Weighted clusters for the spin-1/2 XY model in a field on the triangular lattice, Δ = 0, h = 0.8

Spins 1/2 sit on the infinite triangular lattice. Its 2D cell has one site (A), and A(1,0) is A shifted by (1,0) cells. Each cell's three bonds are equivalent, with J = 1: A–A(1,0), A–A(0,1), A–A(1,−1).
H = Σ J (SˣᵢSˣⱼ + SʸᵢSʸⱼ + Δ SᶻᵢSᶻⱼ) − h Σ Sᶻᵢ counts each bond once, with Δ = 0, h = 0.8 and ħ = 1. Bound the ground-state energy per site, e.

Bounds are rounded outwards (lower ones down, upper ones up), and a tiny safety margin can shift even round values. Unless stated otherwise, gaps and percentages come from the printed numbers.

Let t be the mean of ⟨SˣSˣ + SʸSʸ⟩ over the bonds, z that of ⟨SᶻSᶻ⟩ over the bonds and m that of ⟨Sᶻ⟩ over the sites. Then e = 3t − 0.8 m. Let each bond take the field (2/15)|J| from each end. One bond splits by its total Sᶻ, with levels −0.5, 0.5, −2/15, 2/15. Term by term, e ≥ −3 × 0.5 = −1.5000.

Any state bounds e from above. These repeat a unit along the given cell vectors, perhaps with commuting or disjoint gates on top, so that interval arithmetic can evaluate them on the infinite lattice.
optimized unit | repeated by | e ≤
three unentangled spins | (1,1) (1,−2) | −0.4816
three spins with 9 commuting gates exp(−iθSᶻSᶻ), one a bond, in local axes | (1,1) (1,−2) | −0.4938
one 15-site cluster | (3,−3) (1,4) | −0.4912
one 15-site cluster joined by two 4-site and one 3-site gate | (3,−3) (1,4) | −0.4956

For Anderson's cluster bound, spread one cell's total couplings, 3 for t, 0 for z and −0.8 for m, over the matching terms in a cluster, to make an operator W. Averaged over its symmetry copies, ⟨W⟩ = e in the ground state, so e ≥ λ for its lowest eigenvalue λ. The weights can be tuned, and other terms added with weights that cancel over equivalent places, since neither changes that average. These are six of 43 clusters tried with tuned weights, each the best trade-off of bound and simplicity in its size range, except V, picked as a weaker contrast:
I, a triangle with two of its nine neighbours: A, A(1,0), A(0,1), A(1,1), A(1,−1)
II, A with its six neighbours: A, A(1,0), A(−1,0), A(0,1), A(0,−1), A(1,−1), A(−1,1)
III, A with its six neighbours and two further sites: A, A(−1,0), A(0,−1), A(−1,1), A(1,0), A(0,1), A(1,−1), A(1,−2), A(−1,2)
IV, a triangle with its nine neighbours: A, A(1,0), A(0,1), A(1,1), A(1,−1), A(−1,1), A(−1,0), A(0,−1), A(2,0), A(0,2), A(2,−1), A(−1,2)
V, a triangle with three of its nine neighbours and six further sites: A, A(1,0), A(0,1), A(1,1), A(1,−1), A(−1,1), A(2,1), A(−2,1), A(1,2), A(1,−2), A(2,−2), A(−2,2)
VI, a bond with its eight neighbours and four further sites: A, A(1,0), A(0,1), A(1,−1), A(−1,0), A(2,0), A(0,−1), A(1,1), A(−1,1), A(2,−1), A(0,2), A(1,−2), A(−1,2), A(2,−2)

The table has certified lower bounds on e, with the number of free weights in brackets. The gap is from a row's best bound to the best trial state's energy, relative to that energy's magnitude, 0.4956.
cluster | sites | bonds | equal weights | tuned weights | added pair terms | added three-site terms | gap | seconds
I | 5 | 7 | −0.6520 | −0.5500 (8) | none free | −0.5421 (18) | 9.4% | 0.1
II | 7 | 12 | −0.6060 | −0.5356 (3) | none free | −0.5293 (7) | 6.8% | 0.6
III | 9 | 16 | −0.5947 | −0.5264 (11) | −0.5247 (19) | −0.5223 (75) | 5.4% | 2
IV | 12 | 24 | −0.5603 | −0.5173 (10) | −0.5154 (20) | −0.5139 (127) | 3.7% | 47
V | 12 | 18 | −0.5954 | −0.5324 (8) | −0.5265 (16) | −0.5207 (80) | 5.1% | 21
VI | 14 | 29 | −0.5589 | −0.5141 (20) | −0.5116 (48) | not run | 3.2% | 18
On VI, tuned weights close 71% of the gap from −0.5589 and added pair terms 3.9%.

Number the sites of IV from 1 to 12. Each row's terms share its weight evenly.
for | terms | equal weight | mean in a ground state of that W | tuned weight
t | 1–2, 1–3, 2–3 | 0.375 | −0.131 | 0.738
t | 1–5, 1–6, 2–4, 2–5, 3–4, 3–6 | 0.75 | −0.122 | 0.979
t | 1–7, 1–8, 2–9, 2–11, 3–10, 3–12 | 0.75 | −0.032 | 0.677
t | 4–9, 4–10, 5–8, 5–11, 6–7, 6–12 | 0.75 | −0.206 | 0.538
t | 7–8, 9–11, 10–12 | 0.375 | −0.287 | 0.068
z | 1–2, 1–3, 2–3 | 0 | −0.018 | 0.034
z | 1–5, 1–6, 2–4, 2–5, 3–4, 3–6 | 0 | −0.008 | 0.024
z | 1–7, 1–8, 2–9, 2–11, 3–10, 3–12 | 0 | 0.011 | 0.01
z | 4–9, 4–10, 5–8, 5–11, 6–7, 6–12 | 0 | −0.029 | −0.089
z | 7–8, 9–11, 10–12 | 0 | −0.058 | 0.021
m | 1, 2, 3 | −0.2 | 0.164 | −0.496
m | 4, 5, 6 | −0.2 | 0.158 | −0.18
m | 7, 8, 9, 10, 11, 12 | −0.4 | 0.172 | −0.124
Equal weights let t be −0.287 on 7–8 but −0.032 on the equivalent 1–7. Tuning gives these two terms the weights 0.023 and 0.11, and both means become −0.112 in a mixture of the tuned W's lowest states. For total Sᶻ = 0, 1, 2, 3, 4, W's lowest levels are −0.4925, −0.5084, −0.5173, −0.5172, −0.5024, and no other sector goes below the least of them. With these rounded weights, interval Cholesky factorization proves W ≥ −0.5173, so e ≥ −0.5173.

That optimum still tells apart operators that the lattice makes equivalent. Added terms equalize the sets (a), (b) and (c) in turn, each the best of up to four tried, using five of the ten further free weights.
set | added terms | mean just before its turn | weight
(a) | SˣSˣ + SʸSʸ on 1–4, 2–6, 3–5 | 0.186 | −0.031
(a) | SˣSˣ + SʸSʸ on 1–11, 1–12, 2–8, 2–10, 3–7, 3–9 | 0.186 | −0.149
(a) | SˣSˣ + SʸSʸ on 4–11, 4–12, 5–7, 5–9, 6–8, 6–10 | 0.199 | 0.18
(b) | Sᶻ₁Sᶻ₉, Sᶻ₁Sᶻ₁₀, Sᶻ₃Sᶻ₁₁, Sᶻ₂Sᶻ₇, Sᶻ₃Sᶻ₈, Sᶻ₂Sᶻ₁₂ | 0.045 | 0.105
(b) | Sᶻ₄Sᶻ₅, Sᶻ₄Sᶻ₆, Sᶻ₅Sᶻ₆ | 0.037 | −0.054
(b) | Sᶻ₇Sᶻ₁₂, Sᶻ₈Sᶻ₁₁, Sᶻ₉Sᶻ₁₀ | 0.028 | −0.051
(c) | Sᶻ₆Sᶻ₉, Sᶻ₆Sᶻ₁₁, Sᶻ₄Sᶻ₇, Sᶻ₄Sᶻ₈, Sᶻ₅Sᶻ₁₀, Sᶻ₅Sᶻ₁₂ | 0.034 | −0.044
(c) | Sᶻ₇Sᶻ₁₀, Sᶻ₇Sᶻ₁₁, Sᶻ₈Sᶻ₉, Sᶻ₁₀Sᶻ₁₁, Sᶻ₈Sᶻ₁₂, Sᶻ₉Sᶻ₁₂ | 0.041 | 0.044
The 13 earlier weights are now 0.638, 0.939, 0.807, 0.436, 0.18, 0.164, −0.028, 0.05, −0.153, −0.033, −0.608, −0.052, −0.14. With this rounding, W ≥ −0.5156, so e ≥ −0.5156, a gain of 0.0017. With unrounded weights, the three steps bring 50%, 41% and 9% of the gain. The table's −0.5154 comes from a separate certificate, with all 20 free weights tuned to seven decimals.

The best lower bound is the table's entry for VI with added pair terms, whose certificate isn't printed. So −0.5116 ≤ e ≤ −0.4956, which is 0.0140 to 0.0300 below the unentangled state's −0.4816. Diagonalizing 16 sites with periods (4,−4) (2,2) gives an uncertified −0.4969.
uncertified mean | optimum of cluster VI | best trial state | difference × coefficient in e
t | −0.1089 | −0.1008 | 0.0243
z | 0.0273 | 0.0418 | 0.0000
m | 0.2310 | 0.2415 | −0.0084
The last column adds up to 0.0159, which differs from cluster VI's gap of 0.0160 owing to rounding.

Retuning cluster IV, without added terms, at other values of h gives these bounds, beside its uncertified means:
h | e ≥ | t | z | m
0.2 | −0.4373 | −0.14 | −0.05 | 0.05
0.4 | −0.4525 | −0.14 | −0.04 | 0.09
0.6 | −0.4794 | −0.13 | −0.01 | 0.17
1 | −0.5666 | −0.10 | 0.04 | 0.26
1.2 | −0.6308 | −0.08 | 0.09 | 0.33
1.6 | −0.8001 | 0.00 | 0.25 | 0.50
Used as a trial state at another h, the original ground state has energy e + (−m)(h − 0.8), which can't be below that row's bound. Since e ≤ −0.4956, h = 1.2 gives m ≤ (−0.6308 + 0.4956)/(−0.4) ≤ 0.338 and h = 0.4 gives m ≥ (−0.4525 + 0.4956)/0.4 ≥ 0.107.